Weighted cluster bounds for the spinless t–V model on a two-dimensional net with triangles, four-rings, pentagons and three sites per cell at n = 1/2

Spinless fermions move on an infinite two-dimensional lattice with sites A, B and C in each cell. Each cell's bonds, with the far end's cell offset in brackets, are of four types:
  α: A–B, A–B(0,1)
  β: B–C, B–C(0,1)
  γ: A–A(0,1)
  δ: A–C(1,1)
Coordination numbers are 5 for A, 4 for B, and 3 for C.

  H = Σ_bonds [−t T_ij + V q_i q_j],

with T_ij = c†_i c_j + h.c. and q_i = n_i − ½. Here t = 1 and V = 3. There are n = 1/2 fermions per site, or 3/2 per cell, and e is the ground-state energy per site. How well do clusters of 2 to 14 sites bound e from below?

Bounds are rounded outwards (lower ones down, upper ones up), and a tiny safety margin can shift even round values. Unless stated otherwise, gaps and percentages come from the printed numbers.

Single bonds. First write H as a sum of two-site operators h.
  α, 2 per cell (1 = A, 2 = B): h = −T_12 + 3 q_1 q_2. With N = 0 to 2 fermions the lowest levels are 0.75, −1.75 and 0.75.
  β, 2 per cell (1 = B, 2 = C): the same h as α.
  γ, 1 per cell (1 = A, 2 = A): the same h as α.
  δ, 1 per cell (1 = A, 2 = C): the same h as α.
The minima add, so e ≥ [2 × (−1.75) + 2 × (−1.75) − 1.75 − 1.75]/3 = −3.5000.

Upper bounds come from trial states. Uncorrelated sites, filled at random, have energy 0. A Hartree–Fock state in a doubled cell (densities that differ by up to 0.81 on equivalent sites) gives e ≤ −1.3047. Separate strips holding 11/12 of the bonds, in matrix-product states of bond dimension 20, give e ≤ −1.2577. A gap is the distance from a lower bound to −1.3047, relative to the energy 1.3047 gained over the uncorrelated sites.

Anderson's clusters. Averaging a ground state over the lattice's symmetries keeps its energy and gives equivalent terms equal means. So if a cluster operator h has the same total coefficient, for each type of term, as one cell of H − μ Σ q_i, then 3e = ⟨h⟩, which is at least the lowest level λ of h over all sectors of particle number. Each bound has its own best μ, and a cluster's means refer to a mixture of the lowest states of h with the right density. Several clusters (I, II, …) may share h, and then their λ add. In equal sharing, each of them counts once for every symmetric copy that it has per cell. The table gives the lower bound on e when each total is shared equally, and when the shares are optimized. Sites are named by position, so B10 is site B of cell (1,0).
row | sites | shape | bonds | largest sector | equal weights | optimized | gap | seconds
(a) | A00 A01 B01; A00 B10 C11 | triangle; path | 2α 1γ; 1β 1δ | 3 | −2.1792 | −2.0324 | 56% | <0.1
(b) | A00 A01 B01 C01; A00 A01 B01 C11 | triangle, one dangling site; triangle, one dangling site | 2α 1β 1γ; 2α 1γ 1δ | 6 | −2.3762 | −2.0305 | 56% | <0.1
(c) | A00 A01 B01 C01; A00 B10 B11 C11 | triangle, one dangling site; star | 2α 1β 1γ; 2β 1δ | 6 | −1.9793 | −1.7796 | 36% | <0.1
(d) | A00 A01 B01 C01 C11 | triangle, two dangling sites | 2α 1β 1γ 1δ | 10 | −2.0292 | −2.0263 | 55% | <0.1
(e) | A01 A10 A11 B11 C12 | triangle, two dangling sites | 2α 1β 1γ 1δ | 10 | −1.9227 | −1.9226 | 47% | <0.1
(f) | A00 B00 A01 B01 C01 C11 | triangle, 4-ring, one dangling site | 3α 2β 1γ 1δ | 20 | −1.7855 | −1.6757 | 28% | <0.1
(g) | A01 A10 A11 B11 C11 C12 | triangle, three dangling sites | 2α 2β 1γ 1δ | 20 | −1.9335 | −1.8408 | 41% | <0.1
(h) | A00 A01 B01 A02 B02 C02 C12 | two triangles, 4-ring, one dangling site | 4α 2β 2γ 1δ | 35 | −1.7577 | −1.6201 | 24% | <0.1
(i) | A01 A10 A11 B11 C11 B12 C12 | triangle, 4-ring, two dangling sites | 3α 3β 1γ 1δ | 35 | −1.8172 | −1.6549 | 27% | 0.2
(j) | A00 B00 A01 B01 C01 B02 C02 C11 | triangle, two 4-rings, one dangling site | 4α 4β 1γ 1δ | 70 | −1.7299 | −1.6123 | 24% | 0.2
(k) | A00 A01 B01 C01 A02 B02 C02 C12 | two triangles, 4-ring, two dangling sites | 4α 3β 2γ 1δ | 70 | −1.6996 | −1.6026 | 23% | 0.2
(l) | A00 A01 A10 B10 A11 B11 C11 B12 C12 | triangle, two 4-rings, 5-ring | 4α 4β 2γ 2δ | 126 | −1.5734 | −1.4780 | 13% | 0.2
(m) | A00 A01 B01 C01 A02 B02 C02 C03 C12 | two triangles, 4-ring, three dangling sites | 4α 4β 2γ 1δ | 126 | −1.6492 | −1.5587 | 19% | 0.1
(n) | A00 A01 B01 A10 B10 A11 B11 C11 B12 C12 | two triangles, two 4-rings, 5-ring | 6α 4β 2γ 2δ | 252 | −1.5570 | −1.4612 | 12% | 0.3
(o) | A01 A10 A11 B11 C11 A12 B12 C12 C13 C22 | two triangles, 4-ring, four dangling sites | 4α 4β 2γ 2δ | 252 | −1.6031 | −1.4671 | 12% | 0.4
(p) | A01 A02 B02 A10 A11 B11 A12 B12 C12 A13 B13 C13 | four triangles, two 4-rings, 5-ring | 8α 4β 4γ 2δ | 924 | −1.5530 | −1.4489 | 11% | 1
(q) | A01 A02 A10 A11 B11 C11 A12 B12 C12 B13 C13 C22 | two triangles, two 4-rings, 5-ring, two dangling sites | 5α 5β 3γ 3δ | 924 | −1.5423 | −1.4153 | 8.5% | 2
(r) | A00 A01 B01 A02 B02 A10 B10 A11 B11 C11 A12 B12 C12 C13 | four triangles, two 4-rings, two 5-rings | 9α 5β 4γ 3δ | 3432 | −1.5483 | −1.4002 | 7.3% | 15
(s) | A02 A10 A11 B11 C11 A12 B12 C12 A13 B13 C13 C14 C22 C23 | three triangles, two 4-rings, five dangling sites | 6α 6β 3γ 3δ | 3432 | −1.5549 | −1.4415 | 10% | 23
With equal weights (b), (d), (g), (i), (o), (r) and (s) each lose to some smaller cluster. Optimized, (l) with 9 sites beats every equal-weight row. At equal size, optimized (q) beats (p) despite having fewer bonds.

Number the sites as listed, from 1. Row (a) has bonds α 13 23, γ 12 in I and β 23, δ 13 in II. Its optimized weights, at μ = 2.27, round to
  h on I = −2(T_13 + T_23)/2 − T_12 + 6(q_1 q_3 + q_2 q_3)/2 + 3 q_1 q_2 − 2(q_1 + q_2)/2 − q_3.
  h on II = −2 T_23 − T_13 + 6 q_2 q_3 + 3 q_1 q_3 − 0.27 q_1 − 1.27 q_2 − 2.27 q_3.
With 0, 1, 2, … fermions the lowest levels are about 3.75, −2.250, −2.250, 0.75 on I; 4.15, −3.847, −3.847, 0.34 on II. The proved minima give e ≥ [−2.2501 − 3.8473]/3 ≥ −2.0325. A separate certificate, not shown, has less rounded coefficients, and its own minima over all particle numbers give −2.0324.

Row (c) has bonds α 13 23, β 34, γ 12 in I and β 24 34, δ 14 in II. Its optimized weights, at μ = 1.34, round to
  h on I = −2(T_13 + T_23)/2 − T_12 + 6(q_1 q_3 + q_2 q_3)/2 + 1.69 q_3 q_4 + 3 q_1 q_2 − 1.22(q_1 + q_2)/2 − 0.4 q_3 + 0.32 q_4.
  h on II = −2(T_24 + T_34)/2 − T_14 + 4.31(q_2 q_4 + q_3 q_4)/2 + 3 q_1 q_4 − 0.12 q_1 − 0.94(q_2 + q_3)/2 − 1.66 q_4.
The levels are about 3.32, −2.531, −2.533, −2.14, 2.02 on I; 3.19, −2.806, −2.63, −2.806, 0.47 on II. The proved minima give e ≥ [−2.5331 − 2.8060]/3 = −1.7797. A separate certificate with less rounded coefficients gives −1.7796.

Row (f) has bonds α 12 14 34, β 25 45, γ 13, δ 16. Its optimized weights, at μ = −0.01, round to
  h = −1.05 T_12 − 0.95 T_14 − 0.9 T_25 − 1.1 T_45 − T_13 − T_16 + 0.94 q_1 q_2 + 2.83 q_1 q_4 + 2.23 q_3 q_4 + 3.22 q_2 q_5 + 2.78 q_4 q_5 + 3 q_1 q_3 + 3 q_1 q_6 + 0.01 q_1 + 0.06 q_2 − 0.05 q_4 + 0.01 q_5.
The levels are about 4.48, −1.73, −5.030, −5.029, −5.026, −1.71, 4.51. The proved minimum gives e ≥ −5.0301/3 = −1.6767. A separate certificate with less rounded coefficients gives −1.6757.

Row (l) has bonds α 34 36 56 58, β 47 67 69 89, γ 12 35, δ 17 29. In its certificate, at μ = 0.46, h is the sum over rows of the coefficient times the average of the operators.
operators | equal share | mean at equal shares (uncertified) | optimized coefficient, rounded
T_ij on α bonds, total −2:
  T_34, T_58 | 1/2 | 0.72 | −0.74
  T_36, T_56 | 1/2 | 0.27 | −1.26
T_ij on β bonds, total −2:
  T_47, T_89 | 1/2 | 0.20 | −0.74
  T_67, T_69 | 1/2 | 0.32 | −1.26
T_ij on γ bonds, total −1:
  T_12 | 1/2 | 0.32 | −0.57
  T_35 | 1/2 | 0.20 | −0.43
q_i q_j on α bonds, total 6:
  q_3 q_4, q_5 q_8 | 1/2 | −0.21 | −0.03
  q_3 q_6, q_5 q_6 | 1/2 | −0.08 | 6.03
q_i q_j on β bonds, total 6:
  q_4 q_7, q_8 q_9 | 1/2 | −0.12 | 1.65
  q_6 q_7, q_6 q_9 | 1/2 | −0.09 | 4.35
q_i q_j on γ bonds, total 3:
  q_1 q_2 | 1/2 | −0.08 | 0.52
  q_3 q_5 | 1/2 | −0.04 | 2.48
q_i on A, total −0.46:
  q_1, q_2 | 1/2 | −0.02 | −0.2
  q_3, q_5 | 1/2 | 0.03 | −0.26
q_i on B, total −0.46:
  q_4, q_8 | 2/3 | −0.05 | 0.01
  q_6 | 1/3 | −0.10 | −0.47
The terms that leave no choice add −(T_17 + T_29)/2 + 3(q_1 q_7 + q_2 q_9)/2 − 0.46(q_7 + q_9)/2.
The levels are about 5.19, −0.97, −2.82, −4.26, −4.433, −4.435, −4.27, −3.08, −1.43, 3.81. The proved minimum gives e ≥ −4.4351/3 ≥ −1.4784. A separate certificate with less rounded coefficients gives −1.4780. Equal weights let ⟨T_34⟩ exceed ⟨T_36⟩ by 0.45, and the optimum brings both to about 0.50.

Reweighting (l) gains 0.0954, or 36% of its gap at equal weights. By the unrounded bounds of separate runs, reweighting only q_i q_j gives 80% of that gain, only T_ij gives 24% and only q_i gives 1%. Reweighting all but q_i q_j gives 32%, all but T_ij gives 87% and all but q_i gives 94%.

The gap 0.1733 of (l) splits among the terms of H by the difference of their uncertified means:
term | coefficient per site | mean in the bound | in the best trial state | part of the gap
T_ij on α bonds | −2/3 | 0.5024 | 0.3175 | 0.123
T_ij on β bonds | −2/3 | 0.2587 | 0.2252 | 0.022
T_ij on γ bonds | −1/3 | 0.2409 | 0.0710 | 0.057
T_ij on δ bonds | −1/3 | 0.7444 | 0.4799 | 0.088
q_i q_j on α bonds | 2 | −0.1178 | −0.1710 | −0.106
q_i q_j on β bonds | 2 | −0.1020 | −0.1726 | −0.141
q_i q_j on γ bonds | 1 | −0.0009 | 0.1280 | 0.129
q_i q_j on δ bonds | 1 | −0.2016 | −0.2002 | 0.001

Result: −1.4002 ≤ e ≤ −1.3047, a gap of 7.3%. The lower bound comes from row (r), by a separate certificate that is not shown.